Two electrons in an elliptic quantum dot

Two electrons in a trap with frequencies 1 and 1.8 have the relative Hamiltonian H = p² + ¼[x² + 3.24y²] + λ/r on ℝ², in oscillator units, with λ = 2. E₁ ≤ E₂ ≤ … are its singlet levels that are odd in x and odd in y.

Bounds, including ρ, are rounded outwards (lower ones down, upper ones up). Gaps come from the printed numbers.

At λ = 0, the levels (i + ½) + 1.8(j + ½), with i odd and j odd, begin with 4.2 at (1, 1), 6.2 at (3, 1), 7.8 at (1, 3), 8.2 at (5, 1) and 9.8 at (3, 3). The tangent 2/r ≥ 3/2.32 − r²/2.32³ takes 0.3203 off each squared trap frequency, leaving modes 0.8244 and 1.7087. So E₁ ≥ 5.092 from 1.2931 + 1.5 × 0.8244 + 1.5 × 1.7087 and E₂ ≥ 6.741 from 1.2931 + 3.5 × 0.8244 + 1.5 × 1.7087.

Trial functions are rᵏ sin lθ exp(−0.325r²), with θ the angle from the x axis and |l| ≤ k ≤ D. H sends rᵏ to (l² − k²)rᵏ⁻² + λrᵏ⁻¹ + (1.3k + 1.3)rᵏ + (0.3875 − 0.56 cos²θ)rᵏ⁺², and between l = 2, 4 and 6, cos²θ has diagonal 1/2, 1/2, 1/2 and couplings 1/4 and 1/4.

Levels rise with λ, and if Eₙ₊₁ ≥ ρ, a state with mean η < ρ and variance σ² proves Eₙ ≥ η − σ²/(ρ − η). So start from E₅ ≥ 9.8, and raise λ while the Ritz value of E₄ (D = 28) stays under that.
λ | Ritz values just below η | η − σ²/(ρ − η) | from here on
2 | 5.23, 7.05, 8.67 | 8.9607 − (4.8×10⁻¹³)/(9.8 − 8.9607) | E₄ ≥ 8.96

At λ = 2, take ρ = 8.96. On the lowest three Ritz vectors, each negative eigenvalue μ of H − ρ against (H − ρ)² gives one of Lehmann's lower bounds ρ + 1/μ, from E₃ down. E₁'s gap is relative to its Coulomb shift 1.03.
D | functions | E₃ | E₂ | E₁ | σ² for E₁ | gap | time
4 | 4 | [6.82, 9.13] | [5.22, 7.48] | ≤ 5.249 | 0.11 | – | 7 ms
6 | 9 | [7.38, 8.74] | [6.96, 7.11] | [5.2231, 5.2273] | 0.011 | 0.41% | 8 ms
8 | 16 | [8.50, 8.68] | [7.035, 7.055] | [5.22555, 5.22577] | 0.00077 | 0.021% | 10 ms
12 | 36 | [8.6688, 8.6703] | [7.04965, 7.04978] | [5.22568795, 5.22568847] | 1.9×10⁻⁶ | 5.0×10⁻⁵% | 20 ms
16 | 64 | [8.6701777, 8.6701825] | [7.04975254, 7.04975286] | [5.225688347, 5.225688349] | 2.9×10⁻⁹ | 1.9×10⁻⁷% | 40 ms
For E₁ alone, ρ = 6.741 would have served too. E₁'s trial state has weights 0.9047, 0.0902, 0.0048, 0.0002 in l = 2, 4, 6, 8, and under 0.0001 in each other l.